Boundary terms in a cluster bound for the ionic Hubbard model on the dimerized chain at n = 13/8

Spin-½ electrons move on an infinite one-dimensional lattice with sites A and B in each cell. Each cell's bonds, with the far end's cell offset in brackets, are of two types:
  α (strong): A–B, with t = 1
  β (weak): B–A(1), with t = 0.5
Each site has two bonds.

  H = −Σ_bonds t T_ij + Σ_sites [U d_i + ε n_i],

with T_ij = Σ_σ (c†_iσ c_jσ + h.c.), n_i = n_i↑ + n_i↓ and d_i = n_i↑ n_i↓. Here U = 6; ε = −1 on A; ε = 1 on B. There are n = 13/8 electrons per site, or 13/4 per cell, and e is the ground-state energy per site.

Take the cluster A0 B0 A1 B1 A2 B2, with sites numbered 1 to 6 in that order. Sites are named by position, so B1 is site B of cell 1. Which equalities between the means of equivalent operators raise its lower bound on e most, starting from equal weights?

Bounds are rounded outwards (lower ones down, upper ones up). Gaps and percentages come from the printed numbers.

Averaging a ground state over the lattice's symmetries keeps its energy and gives equivalent terms equal means. So if a cluster operator h has the same total coefficient, for each type of term, as one cell of H − μ Σ n_i, then 2e − 3.25μ = ⟨h⟩, which is at least the lowest level λ of h over all sectors of particle number and Sᶻ. Each bound has its own best μ, and a cluster's means refer to a mixture of the lowest states of h with the right density. The cluster has the bonds α 12 34 56, β 23 45. Equal weights give
  h = −(1/3)(T_12 + T_34 + T_56) − 0.25(T_23 + T_45) + 2(d_1 + d_2 + d_3 + d_4 + d_5 + d_6) − (1/3)(n_1 + n_3 + n_5) + (1/3)(n_2 + n_4 + n_6) − μ[(1/3)(n_1 + n_2 + n_3 + n_4 + n_5 + n_6)],
and e ≥ 3.12486 at μ ≈ 7.22. The largest sector has 400 states. Some of the means that should agree are (uncertified)
  d_1 0.899, d_3 0.830, d_5 0.821;
  n_1 1.899, n_3 1.828, n_5 1.820;
  d_2 0.302, d_4 0.412, d_6 0.496;
  n_2 1.300, n_4 1.408, n_6 1.495;
  T_12 0.531, T_34 0.551, T_56 0.561.

Upper bounds come from trial states. Uncorrelated sites, filled at random so as to minimize just the on-site terms, have energy 3.375. A Hartree–Fock state (local spins up to 0.31, a net spin of 0.19 per site) gives e ≤ 3.15488. Matrix-product states of bond dimension 16, 40 and 100 give e ≤ 3.14747, 3.14699 and 3.14692. A gap is the distance from a lower bound to 3.14692, relative to the energy 3.375 − 3.14692 = 0.22808 gained over the uncorrelated sites.

If operators F and G are equivalent in the lattice, a multiple of F − G may be added to h, and the best one forces ⟨F⟩ = ⟨G⟩. We write X_ij = Σ_σ (c†_iσ c_jσ + h.c.) n_i,−σ and Y_ij = Σ_σ (c†_iσ c_jσ + h.c.)(n_i,−σ − n_j,−σ)². For the five types of operator whose means disagree most, among simple ones on up to three orbitals, imposing just the most violated relation gives
  n_4 n_5 n_6 − n_2 n_3 n_4, with mean 0.382: e ≥ 3.12591;
  n_5 d_6 − n_1 d_2, with mean 0.329: e ≥ 3.12598;
  n_3 n_4 n_6 − n_1 n_2 n_4, with mean 0.309: e ≥ 3.12547;
  n_5 n_6 − n_1 n_2, with mean 0.252: e ≥ 3.12545;
  n_3 T_24 − n_5 T_46, with mean 0.251: e ≥ 3.12547.
Each step below makes such trials and keeps the best, reoptimizing all coefficients. An arrow is a translation, and ~ another symmetry.
step | F | G | their sites | ⟨F⟩, ⟨G⟩ before | both after | lower bound | its rise as a share of the starting gap
1 | n_5 d_6 | n_1 d_2 | A2 B2 → A0 B0 | 0.833, 0.504 | 0.654 | 3.12598 | 5.1%
2 | n_3 d_1 | n_5 d_3 | A1 A0 → A2 A1 | 1.651, 1.493 | 1.575 | 3.13041 | 20%
3 | n_3 T_12 | n_5 T_34 | A1 A0 B0 → A2 A1 B1 | 1.163, 0.933 | 1.113 | 3.13240 | 9.0%
4 | n_1 T_34 | n_3 T_56 | A0 A1 B1 → A1 A2 B2 | 1.100, 0.983 | 1.069 | 3.13463 | 10%
5 | n_2 n_3 | n_4 n_5 | B0 A1 → B1 A2 | 2.589, 2.481 | 2.549 | 3.13497 | 1.5%
6 | X_63 | X_41 | B2 A1 → B1 A0 | 0.327, 0.255 | 0.305 | 3.13520 | 1.0%
7 | X_46 | X_24 | B1 B2 → B0 B1 | −0.545, −0.598 | −0.572 | 3.13551 | 1.4%
8 | d_3 T_24 | d_5 T_46 | A1 B0 B1 → A2 B1 B2 | −0.568, −0.604 | −0.581 | 3.13580 | 1.3%
9 | X_14 | X_36 | A0 B1 → A1 B2 | 0.333, 0.309 | 0.314 | 3.13633 | 2.4%
10 | n_4 T_36 | n_2 T_14 | B1 A1 B2 → B0 A0 B1 | 0.562, 0.543 | 0.554 | 3.13646 | 0.6%
11 | T_23 | T_45 | B0 A1 → B1 A2 | 0.471, 0.452 | 0.460 | 3.13656 | 0.5%
12 | Y_34 | Y_12 | A1 B1 → A0 B0 | 0.031, 0.021 | 0.028 | 3.13699 | 1.9%

At step 2 the largest mismatch, 0.358 between n_1 n_3 n_4 and n_3 n_5 n_6, would have gained 0.00084, against 0.00443 for the one kept. Steps 1, 2, 3, 4, 5, 6, 7, 8, 9, 10 and 12 bring in operators that h did not contain. Rounded to three decimals, the final certificate, at μ = 7.234, adds to h
  −0.015(n_5 d_6 − n_1 d_2) + 0.299(n_3 d_1 − n_5 d_3) + 0.127(n_3 T_12 − n_5 T_34) + 0.063(n_1 T_34 − n_3 T_56) + 0.014(n_2 n_3 − n_4 n_5) + 0.02(X_63 − X_41) + 0.007(X_46 − X_24) − 0.001(d_3 T_24 − d_5 T_46) + 0.054(X_14 − X_36) + 0.027(n_4 T_36 − n_2 T_14) + 0.01(T_23 − T_45) + 0.16(Y_34 − Y_12).
With 0, 1, 2, … electrons the lowest levels are about 0.00, −3.04, −6.03, −8.80, −11.14, −13.33, −15.24, −16.30, −17.14, −17.236, −17.237, −17.15, −16.94. The proved minimum gives e ≥ [−17.23655 + 7.234 × 3.25]/2 ≥ 3.13697. A separate certificate, not shown, has less rounded coefficients, and its own minimum over all particle numbers gives 3.13699.

Optimizing the weights of H's terms imposes 11 relations and gives 3.13763. Whole families, with S_i the spin at i, P_ij = c†_i↑ c†_i↓ c_j↓ c_j↑ + h.c., S_ij = ½ c†_i σ c_j + h.c. (σ being the Pauli matrices) and R_kij = c†_k↑ c†_k↓ (c_i↓ c_j↑ + c_j↓ c_i↑) + h.c., add to that:
family | more relations | lower bound | share of that gap closed
+ S_k·S_ij | 12 | 3.13806 | 4.6%
+ d_k T_ij | 12 | 3.13804 | 4.4%
+ n_k T_ij | 12 | 3.13801 | 4.1%
+ X_ij | 12 | 3.13796 | 3.6%
+ R_kij | 12 | 3.13793 | 3.2%
+ n_k S_i·S_j | 12 | 3.13783 | 2.2%
+ d_k S_i·S_j | 12 | 3.13783 | 2.2%
+ n_i d_j | 12 | 3.13777 | 1.5%
+ Y_ij | 6 | 3.13775 | 1.3%
+ P_ij | 6 | 3.13771 | 0.9%
+ n_i n_j | 6 | 3.13769 | 0.6%
+ d_i d_j | 6 | 3.13769 | 0.6%
+ T_ij | 3 | 3.13766 | 0.3%
+ S_i·S_j | 6 | 3.13766 | 0.3%
+ n_k n_i n_j | 4 | 3.13766 | 0.3%
+ the families on up to two orbitals together | 57 | 3.13830 | 7.2%
+ the families on up to three orbitals together | 133 | 3.13890 | 14%
The first eight families' largest mismatches at the optimized weights are S_2·S_14 0.092 against S_4·S_36 0.079; d_4 T_36 0.234 against d_2 T_14 0.218; n_4 T_36 0.567 against n_2 T_14 0.536; X_36 0.316 against X_14 0.299; R_124 0.036 against R_346 0.030; n_3 S_4·S_6 −0.387 against n_1 S_2·S_4 −0.404; d_3 S_4·S_6 −0.192 against d_1 S_2·S_4 −0.201; n_4 d_3 1.121 against n_2 d_1 1.120.
The last row took 3 s from a warm start, and the twelve chosen relations reach 86% of its gain over their starting point.

The gap 0.00802 of the best bound splits among the terms of H by the difference of their uncertified means:
term | coefficient per site | mean in the bound | in the best trial state | part of the gap
d_i on A | 3 | 0.85118 | 0.85721 | 0.0181
n_i on A | −0.5 | 1.85028 | 1.85646 | −0.0031
d_i on B | 3 | 0.40182 | 0.39503 | −0.0204
n_i on B | 0.5 | 1.39972 | 1.39354 | −0.0031
T_ij on α bonds | −0.5 | 0.56560 | 0.55299 | 0.0063
T_ij on β bonds | −0.25 | 0.44802 | 0.40731 | 0.0102

Result: 3.13890 ≤ e ≤ 3.14692, a gap of 3.5%. The lower bound comes from adding the families on up to three orbitals together, by a separate certificate that is not shown. The best mean-field energy found, 3.15488, is too high by 0.00796 to 0.01598.